Lowest level of an undecomino with repulsive, free and hard walls

· A · · ·
B C D E ·
· F G H I
J K · · ·

In the union of these 11 unit squares, a particle has the energy ∫|∇ψ|² + ∮αψ², so that ∂ψ/∂n + αψ = 0 on the boundary. Here α = ∞ (hard, ψ = 0) along the left of J and the bottom of GHI; α = 0 (free, or Neumann) along the left of F, the right of A and the right of I; and α = 3 on every other wall. Bound the lowest eigenvalue λ, in the continuum. Also bound s = ∫ψ² over the walls with α = 3, for the normalized ground state.

Bounds are rounded outwards (lower ones down, upper ones up). Gaps and the bounds on s come from the printed numbers.

Along a straight run of squares, the energy per unit probability is at least the lowest level of an interval with the same length and end coefficients.

direction | runs | length | α at the ends | level ≥
along x | A | 1 | 0, 3 | 1.421
along x | BCDE | 4 | 3, 3 | 0.455
along x | FGHI | 4 | 0, 0 | 0
along x | JK | 2 | 3, ∞ | 1.844
along y | ACFK | 4 | 3, 3 | 0.455
along y | B, J | 1 | 3, 3 | 3.906
along y | DG, EH | 2 | 3, ∞ | 1.844
along y | I | 1 | 3, ∞ | 6.030

No square's two runs are cheaper than F's, so slicing gives λ ≥ 0.455.

From above, try a piecewise bilinear ψ with these corner values:

 ·  1  4  ·  ·  ·
 1  7 12  5  2  ·
 0 10 18 14  3  0
 0  5  0  0  0  0
 0  1  1  ·  ·  ·

Summed over A to K, ∫|∇ψ|² = (394 + 406 + 384 + 528 + 508 + 976 + 1576 + 736 + 36 + 94 + 76)/6 = 2857/3 and ∫ψ² = (1492 + 928 + 5160 + 5664 + 1534 + 2896 + 3088 + 988 + 36 + 124 + 142)/36 = 5513/9. The integral of ψ² is 562/3 where α = 3. So λ ≤ 13629/5513 ≤ 2.473.

Hersch's method gives each shared edge its own number p, and adds p∫ψ² over that edge to the energy on one side and −p∫ψ² on the other, which changes nothing in total. Each square then separates into intervals with these Robin coefficients at their ends (α at walls), and λ is at least the lowest square's level. The table gives each interval's two coefficients and its ground state, with rounded constants and coordinates measured within the square, and adds up the exact levels, each rounded down.

square | x ends: ground state | y ends: ground state | level ≥
A | (3, 0): cos(1.19(1−x)) | (−0.61, 3): sin(0.556(1−y) + 0.18) | 1.421 + 0.308 = 1.729
B | (3, −1.53): sinh(1.48x + 0.54) | (3, 3): sin(1.98y + 0.58) | −2.181 + 3.906 = 1.725
C | (1.53, 0.43): cos(1.23x − 0.89) | (−0.24, 0.61): cos(0.446y + 0.49) | 1.512 + 0.198 = 1.710
D | (−0.43, 0.78): sin(0.114(1−x) + 0.15) | (0.19, 3): sin(1.31(1−y) + 0.41) | 0.013 + 1.703 = 1.716
E | (−0.78, 3): sinh(0.263(1−x) + 0.088) | (0.25, 3): sin(1.34(1−y) + 0.42) | −0.070 + 1.786 = 1.716
F | (0, 0.64): cos(0.724x) | (1.3, 0.24): cos(1.09y − 0.87) | 0.524 + 1.187 = 1.711
G | (−0.64, 0.77): sinh(0.590(1−x) + 1.0) | (∞, −0.19): sin(1.44y) | −0.349 + 2.072 = 1.723
H | (−0.77, 2.01): sinh(0.468(1−x) + 0.24) | (∞, −0.25): sin(1.39y) | −0.219 + 1.941 = 1.722
I | (−2.01, 0): cosh(2.07(1−x)) | (∞, 3): sin(2.46y) | −4.304 + 6.030 = 1.726
J | (∞, −1.64): sinh(1.48x) | (3, 3): sin(1.98y + 0.58) | −2.184 + 3.906 = 1.722
K | (1.64, 3): sin(1.78(1−x) + 0.54) | (3, −1.3): sinh(1.20y + 0.43) | 3.167 − 1.449 = 1.718

Hence λ ≥ 1.710, set by C. Subdividing tightens this. Each row below uses the optimal p on its grid for the lower bound, and Rayleigh–Ritz with piecewise biquadratic functions for the upper one. Graded parts grow as 1:3:5:… from both ends.

parts per side | numbers p | functions | lower | upper | gap/upper | time
1 | 12 | 55 | 1.716 | 1.940 | 12% | 5 ms
2 equal | 68 | 199 | 1.771 | 1.907 | 7.1% | 20 ms
4 graded | 312 | 751 | 1.832 | 1.881 | 2.6% | 20 ms
8 graded | 1328 | 2911 | 1.855 | 1.874 | 1.0% | 90 ms
16 graded | 5472 | 11455 | 1.8643 | 1.8708 | 0.35% | 0.5 s

If α = 3 is changed to β, the old ground state shows that the new level is at most 1.8708 + (β − 3)s.

β | lower | upper | hence
1.5 | 1.4975 | 1.5056 | s ≤ 0.249
2.7 | 1.8102 | 1.8198 | s ≤ 0.202
3.3 | 1.9067 | 1.9167 | s ≥ 0.119
4.5 | 2.042 | 2.054 | s ≥ 0.114

The best biquadratic trial state has s = 0.161, with 38.2% along the top of DE, 15.4% along the bottom of B, 12.0% along the left of A, 9.1% along the top of B and 25.3% along the other seven.